Solvable potentials from below for a quartic single well

(a) A particle on the line has H = −d²/dx² + V with V = x⁴/2 + x³/2 − 4x (ħ²/2m = 1). E₀ < E₁ < … are its levels. Bound the first levels from below, each by its own solvable potential, and enclose the spacing E₁ − E₀.
(b) As in (a), with V = x⁴/2 + x³ − 4x.

Bounds are rounded outwards (lower ones down, upper ones up). Percentages and bounds on E₁ − E₀ come from the rounded numbers as printed.

(a) By the min–max principle, V ≥ V₀ + C everywhere puts each level at least C above the matching level of V₀. The best V₀ can differ for each n.

Level n = 0. The harmonic potential V₀ = 25x²/16 − 25x/8 has levels eₙ = (5/4)(2n + 1) − 25/16. Since
  V − V₀ + 3/2 = x⁴/2 + x³/2 − 25x²/16 − 7x/8 + 3/2 = (1/2)(x² + x/2 − 17/10)² + (1/80)(x − 1)² + 17/400 ≥ 0
min–max gives E₀ ≥ −5/16 − 3/2 = −29/16.

Level n = 1. With the same comparison to V₀ = 25x²/16 − 25x/8, min–max gives E₁ ≥ 35/16 − 3/2 = 11/16.

Level n = 2. The harmonic potential V₀ = 16x²/9 − 80x/27 has levels eₙ = (4/3)(2n + 1) − 100/81. Since
  V − V₀ + 2 = x⁴/2 + x³/2 − 16x²/9 − 28x/27 + 2 = (1/2)(x² + x/2 − 23/12)² + (1/72)(x − 17/6)² + 67/1296 ≥ 0
min–max gives E₂ ≥ 440/81 − 2 = 278/81.

Upper bounds. The eigenvalues of H on any two-dimensional subspace, its Ritz values, lie above E₀ and E₁ in turn. Take φ = e^(−(x − 2/3)²) and the orthogonal χ = (x − 2/3)φ. Matrix elements are taken as (g, Hh) = ∫(g′h′ + Vgh). Averaging over the normalized φ², x is Gaussian with mean 2/3 and variance 1/4, so ⟨x⟩ = 2/3, ⟨x²⟩ = 25/36, ⟨x³⟩ = 43/54, ⟨x⁴⟩ = 1363/1296, ⟨x⁵⟩ = 2911/1944 and ⟨x⁶⟩ = 107911/46656. Then
  (φ, Hφ) = ⟨x⁴/2 + x³/2 + 4x² − 28x/3 + 16/9⟩ = 1363/2592 + 43/108 + 25/9 − 56/9 + 16/9 = −1925/2592
  (φ, Hχ) = ⟨x⁵/2 + x⁴/6 + 11x³/3 − 12x² + 6x + 4/27⟩ = 2911/3888 + 1363/7776 + 473/162 − 25/3 + 4 + 4/27 = −295/864
  (χ, Hχ) = ⟨x⁶/2 − x⁵/6 + 32x⁴/9 − 130x³/9 + 12x² − 32x/27 + 1/81⟩ = 107911/93312 − 2911/11664 + 2726/729 − 2795/243 + 25/3 − 64/81 + 1/81 = 7255/10368
  ‖χ‖² = ⟨x² − 4x/3 + 4/9⟩ = 25/36 − 8/9 + 4/9 = 1/4
The Ritz values solve (E + 1925/2592)(E − 7255/2592) = 87025/186624, so E₀ ≤ 2665/2592 − √((85/48)² + 87025/186624) < −0.86 and E₁ ≤ 2665/2592 + √((85/48)² + 87025/186624) < 2.93.

So −1.82 ≤ E₀ ≤ −0.86 and 0.68 ≤ E₁ ≤ 2.93, which gives 1.54 ≤ E₁ − E₀ ≤ 4.75. Numerically (not certified) the levels are −0.913, 2.781 and 6.055, so the lower bounds −1.82, 0.68 and 3.43 miss by 25%, 57% and 71% of the first spacing.

(b) Level n = 0. The harmonic potential V₀ = x² − 2x has levels eₙ = (2n + 1) − 1. Since
  V − V₀ + 8/5 = x⁴/2 + x³ − x² − 2x + 8/5 = (1/2)(x² + x − 5/3)² + (1/6)(x − 1)² + 2/45 ≥ 0
min–max gives E₀ ≥ −8/5.

Level n = 1. The harmonic potential V₀ = 25x²/16 − 25x/16 has levels eₙ = (5/4)(2n + 1) − 25/64. Since
  V − V₀ + 13/5 = x⁴/2 + x³ − 25x²/16 − 39x/16 + 13/5 = (1/2)(x² + x − 9/4)² + (3/16)(x − 1/2)² + 7/320 ≥ 0
min–max gives E₁ ≥ 215/64 − 13/5 = 243/320.

Level n = 2. The harmonic potential V₀ = 9x²/4 − 9x/8 has levels eₙ = (3/2)(2n + 1) − 9/64. Since
  V − V₀ + 4 = x⁴/2 + x³ − 9x²/4 − 23x/8 + 4 = (1/2)(x² + x − 14/5)² + (1/20)(x − 3/4)² + 83/1600 ≥ 0
min–max gives E₂ ≥ 471/64 − 4 = 215/64.

Upper bounds. Take φ = e^(−(x − 1/2)²) and the orthogonal χ = (x − 1/2)φ. Averaging over the normalized φ², x is Gaussian with mean 1/2 and variance 1/4, so ⟨x⟩ = 1/2, ⟨x²⟩ = 1/2, ⟨x³⟩ = 1/2, ⟨x⁴⟩ = 5/8, ⟨x⁵⟩ = 13/16 and ⟨x⁶⟩ = 19/16. Then
  (φ, Hφ) = ⟨x⁴/2 + x³ + 4x² − 8x + 1⟩ = 5/16 + 1/2 + 2 − 4 + 1 = −3/16
  (φ, Hχ) = ⟨x⁵/2 + 3x⁴/4 + 7x³/2 − 10x² + 3x + 1/2⟩ = 13/32 + 15/32 + 7/4 − 5 + 3/2 + 1/2 = −3/8
  (χ, Hχ) = ⟨x⁶/2 + x⁵/2 + 25x⁴/8 − 47x³/4 + 6x² + x + 1/4⟩ = 19/32 + 13/32 + 125/64 − 47/8 + 3 + 1/2 + 1/4 = 53/64
  ‖χ‖² = ⟨x² − x + 1/4⟩ = 1/2 − 1/2 + 1/4 = 1/4
The Ritz values solve (E + 3/16)(E − 53/16) = 9/16, so E₀ ≤ 25/16 − √((7/4)² + 9/16) = 25/16 − √58/4 < −0.3 and E₁ ≤ 25/16 + √((7/4)² + 9/16) = 25/16 + √58/4 < 3.5.

So −1.6 ≤ E₀ ≤ −0.3 and 0.7 ≤ E₁ ≤ 3.5, which gives 1.0 ≤ E₁ − E₀ ≤ 5.1. Numerically (not certified) the levels are −0.39, 3.27 and 6.25, so the lower bounds −1.6, 0.7 and 3.3 miss by 33%, 70% and 81% of the first spacing.